Ising model on the star lattice, with J₁, J₂, J₄ and J₆

The infinite star lattice has sites (0,−5), (−5,0), (5,0), (3,1), (1,3), (0,5), repeated with periods (4,4) and (−4,8), with metric R² = x² + xy + y². Each site has a spin σ = ±1, and H = Σ J σᵢσⱼ, counting each pair once, with couplings labelled by symmetry class.

class | R² | example | pairs per site
1 | 3 | (5,0) to (3,1) | 1
2 | 4 | (3,1) to (1,3) | 1/2
4 | 25 | (5,0) to (0,5) | 1
6 | 28 | (5,0) to (−1,4) | 1

Bound the ground-state energy per site, E₀, for (J₁, J₂, J₄, J₆) = (6, −5, 1, 2), (6, −3, −6, −2), (−4, 2, 3, −4), (8, −2, −1, 3) and (5, 1, 1, −2).

With spatial averages C = ⟨σᵢσⱼ⟩, the energy per site is E = J₁C₁ + (1/2)J₂C₂ + J₄C₄ + J₆C₆. An inequality that holds in every state of a small cluster can be averaged over all the cluster's symmetry images. That makes it a linear constraint on these moments in any configuration, periodic or not. Below, a, b, c, … are the values on a cluster's sites, in order, and brackets give the classes of their pairs. Each step adds a constraint that the last optimum violates, and minimizes E again. The steps were picked from a wider search, with the final certificate known.

For (6, −5, 1, 2), E = 6C₁ − (5/2)C₂ + C₄ + 2C₆. Term by term, E ≥ −23/2 at the moments (C₁, C₂, C₄, C₆) = (−1, 1, −1, −1).
On the equilateral triangle a (4,−1), b (5,0), c (3,1) [all pairs in class 1], ⟨(a+b+c)²⟩ = 3 + 6C₁ ≥ 1, as the sum is odd, so L₁ = 1 + 3C₁ ≥ 0. It was −2 at the last optimum; now linear programming gives E ≥ −15/2 at (−1/3, 1, −1, −1).
On the right triangle a (4,−1), b (5,0), c (0,5) [ab in class 1; bc in 4; ac in 6], (a+b+c)² ≥ 1 gives L₂ = 1 + C₁ + C₄ + C₆ ≥ 0. It was −4/3; now E ≥ −37/6 at (−1/3, 1, 1/3, −1).
On the parallelogram a (3,1), b (1,3), c (−1,4), d (5,0) [bc, da in 1; ab in 2; cd in 6], one of a = b, b ≠ c, c ≠ d, d ≠ a must fail. Their failure rates obey (1 − C₂)/2 + 2(1 + C₁)/2 + (1 + C₆)/2 ≥ 1, or L₃ = 2 + 2C₁ − C₂ + C₆ ≥ 0. It was −2/3; now E ≥ −11/2 at (−1/3, 1, −1/3, −1/3).
On (5,0), (3,1), (1,3) [ab in 1; bc in 2; ac in a further class 3, with R² = 13], (a+b−c)² ≥ 1 gives 1 + C₁ − C₂ − C₃ ≥ 0. On a (4,−1), b (5,0), c (3,1), d (−1,4), e (0,5) [ab, ac, bc, de in 1; cd, ce in 3; ad, be in 4; ae, bd in 6], ⟨(a+b+c+d+e)²⟩ = 5 + 8C₁ + 4C₄ + 4C₆ + 4C₃ ≥ 1, so 1 + 2C₁ + C₄ + C₆ + C₃ ≥ 0. Adding these two cancels C₃ and leaves L₄ = 2 + 3C₁ − C₂ + C₄ + C₆ ≥ 0. It was −2/3; now E ≥ −29/6 at (−1/3, 1, 1/3, −1/3).
The certificate is E + 29/6 = (1/3)L₁ + L₃ + L₄ + (1/2)(1 − C₂), in which no term is negative. From above, a search of periodic cells suggests σ = −1 only where x + y ≡ 0, 5, 7 mod 8 (12-site cell). Per cell 8 of 12, 0 of 6, 4 of 12 and 8 of 12 pairs are antiparallel, which matches the optimum, so E₀ = −29/6.
Relative to the ordering energy (a uniformly random configuration’s energy minus this one’s), 29/6, the gap went 138%, 55%, 28%, 14%, 0, and dropping one constraint reopens it to 14% (L₁), 14% (L₃) or 14% (L₄). For general couplings the multipliers are (J₁ − J₄ − 2J₆)/3 on L₁, J₆ − J₄ on L₃, J₄ on L₄ and (−J₂ − 2J₆)/2 on (1 − C₂). Varying J₂ alone, the proof holds for J₂ ≤ −4.

For (6, −3, −6, −2), E = 6C₁ − (3/2)C₂ − 6C₄ − 2C₆. With L₁ to L₄, E ≥ −23/2 at (−1/3, 1, 1, 1).
On the sites of L₂, (a+b−c)² ≥ 1 gives L₅ = 1 + C₁ − C₄ − C₆ ≥ 0. It was −4/3; now E ≥ −53/6 at (−1/3, 1, 1, −1/3).
The certificate is E + 53/6 = (4/3)L₁ + 2L₅ + (3/2)(1 − C₂) + 4(1 − C₄). Take σ = +1 only where x ≡ 0, 5, 7 mod 12 (18-site cell). Per cell 12 of 18, 0 of 9, 0 of 18 and 12 of 18 pairs are antiparallel, which matches the optimum, so E₀ = −53/6.
Relative to the ordering energy, 53/6, the gap went 30%, 0, and dropping one constraint reopens it to 30% (L₅). Dropping just L₁ costs nothing. As C₆ = −1/3 + (1/3)L₁ − L₅ + (1 − C₄), any configuration within ε of E₀ has −1/3 − (1/2)ε ≤ C₆ ≤ −1/3 + (1/4)ε.

For (−4, 2, 3, −4), E = −4C₁ + C₂ + 3C₄ − 4C₆. With L₁ to L₅, E ≥ −12 at (1, −1, −1, 1).
On the sites of L₂, (b+c−a)² ≥ 1 gives L₆ = 1 − C₁ + C₄ − C₆ ≥ 0. It was −2; now E ≥ −6 at (1, −1, 1, 1).
On the parallelogram a (1,3), b (−1,4), c (5,0), d (3,1) [ab, cd in 1; da in 2; bc in 6], one of a = b, b = c, c = d, d ≠ a must fail. Their failure rates obey 2(1 − C₁)/2 + (1 − C₆)/2 + (1 + C₂)/2 ≥ 1, or L₇ = 2 − 2C₁ + C₂ − C₆ ≥ 0. It was −2; now E ≥ −5 at (0, −1, 0, 1).
The certificate is E + 5 = 3L₆ + (1/2)L₇ + (1/2)(1 + C₂) + (1/2)(1 − C₆). Take σ = −1 only at (3,−4), (−3,−1), (4,−1), (5,0), (−9,1), (8,1), (−4,3), (1,3), (−1,4), (−5,5), (0,5), (1,8), with periods (8,8), (−8,16) (24-site cell). Per cell 12 of 24, 12 of 12, 12 of 24 and 0 of 24 pairs are antiparallel, which matches the optimum, so E₀ = −5.
Relative to the ordering energy, 5, the gap went 140%, 20%, 0, and dropping one constraint reopens it to 100% (L₆) or 20% (L₇). The simpler choice of σ = −1 only at (3,−4), (−1,−3), (4,−1), (7,0), (−4,1), (1,3), (−3,4), (0,5), (5,7), with periods (12,0), (0,12) (18-site cell) has moments (−1/3, −1, −1, 1/3), so the certificate's nonzero terms are L₇ = 4/3 and 1 − C₆ = 2/3, and it lies (1/2)·(4/3) + (1/2)·(2/3) = 1 above the lower bound.

For (8, −2, −1, 3), E = 8C₁ − C₂ − C₄ + 3C₆. With L₁ to L₇, E ≥ −7 at (−1/3, 1/3, 1, −1).
On the sites of L₂, (a−b+c)² ≥ 1 gives L₈ = 1 − C₁ − C₄ + C₆ ≥ 0. It was −2/3; now E ≥ −19/3 at (−1/3, 1/3, 1/3, −1).
On a (3,−4), b (−3,−1), c (4,−1), d (5,0), e (3,1), f (−4,3), g (1,3), k (−3,4), l (−1,4), m (−5,5), o (0,5), add these lines, whose means follow the arrows:
  2gl + ce + de + fk + go + km + lo → 8C₁
  −(eg + kl) → −2C₂
  2(dl + gm) + ad + bm + co + fo → 8C₆
  ek − ab → 0, in a further class 5, with R² = 27
Over 2¹¹ states the least sum is −10, so L₉ = 5 + 4C₁ − C₂ + 4C₆ ≥ 0. It was −2/3; now E ≥ −55/9 at (−1/3, 5/9, 5/9, −7/9).
The certificate is E + 55/9 = (19/9)L₁ + (2/3)L₃ + L₈ + (1/3)L₉. Take σ = −1 only where x + y ≡ 0, 1, 3, 5, 7, 8, 11, 16, 21 mod 24 (36-site cell). Per cell 24 of 36, 4 of 18, 8 of 36 and 32 of 36 pairs are antiparallel, which matches the optimum, so E₀ = −55/9.
Relative to the ordering energy, 55/9, the gap went 15%, 3.6%, 0, and dropping one constraint reopens it to 47% (L₁), 3.6% (L₃), 7.3% (L₈) or 3.6% (L₉). For general couplings the multipliers are (3J₁ + 2J₂ − 5J₄ − 2J₆)/9 on L₁, (−2J₂ − J₄ − J₆)/3 on L₃, −J₄ on L₈ and (J₂ + 2J₄ + 2J₆)/6 on L₉. Varying J₂ alone, the proof holds for −4 ≤ J₂ ≤ −1. Below −4 the structure is beaten by σ = +1 only where x ≡ 0, 5, 7 mod 12 (18-site cell), with moments (−1/3, 1, 1, −1/3).

For (5, 1, 1, −2), E = 5C₁ + (1/2)C₂ + C₄ − 2C₆. With L₁ to L₉, E ≥ −9/2 at (−1/3, −1, −1/3, 1).
On the parallelogram a (5,0), b (−1,4), c (1,3), d (3,1) [bc, da in 1; cd in 2; ab in 6], one of a = b, b ≠ c, c ≠ d, d ≠ a must fail. Their failure rates obey (1 − C₆)/2 + 2(1 + C₁)/2 + (1 + C₂)/2 ≥ 1, or L₁₀ = 2 + 2C₁ + C₂ − C₆ ≥ 0. It was −2/3; now E ≥ −25/6 at (−1/3, −1/3, −1/3, 1).
On the sites of L₉, add:
  2gl + ce + de + fk + go + km + lo → 8C₁
  eg + kl → 2C₂
  −(ad + bm + co + fo) − 2(dl + gm) → −8C₆
  ek − ab → 0, in class 5
Over 2¹¹ states the least sum is −10, so L₁₁ = 5 + 4C₁ + C₂ − 4C₆ ≥ 0. It was −2/3; now E ≥ −73/18 at (−1/3, −5/9, −5/9, 7/9).
The certificate is E + 73/18 = (14/9)L₁ + L₆ + (1/3)L₁₀ + (1/6)L₁₁. Take σ = −1 only where 7x + y ≡ 1, 2, 3, 5, 9, 10, 18, 19, 23 mod 24 (36-site cell). Per cell 24 of 36, 14 of 18, 28 of 36 and 4 of 36 pairs are antiparallel, which matches the optimum, so E₀ = −73/18.
Relative to the ordering energy, 73/18, the gap went 11%, 2.7%, 0, and dropping one constraint reopens it to 31% (L₁), 11% (L₆), 2.7% (L₁₀) or 2.7% (L₁₁). The simpler choice of σ = −1 only at (3,−4), (−1,−3), (4,−1), (7,0), (−4,1), (1,3), (−3,4), (0,5), (5,7), with periods (12,0), (0,12) (18-site cell) has moments (−1/3, −1, −1, 1/3), so the certificate's nonzero term is L₁₁ = 4/3, and it lies (1/6)·(4/3) = 2/9 above the lower bound.

The searches whose results were kept took 0.6 s.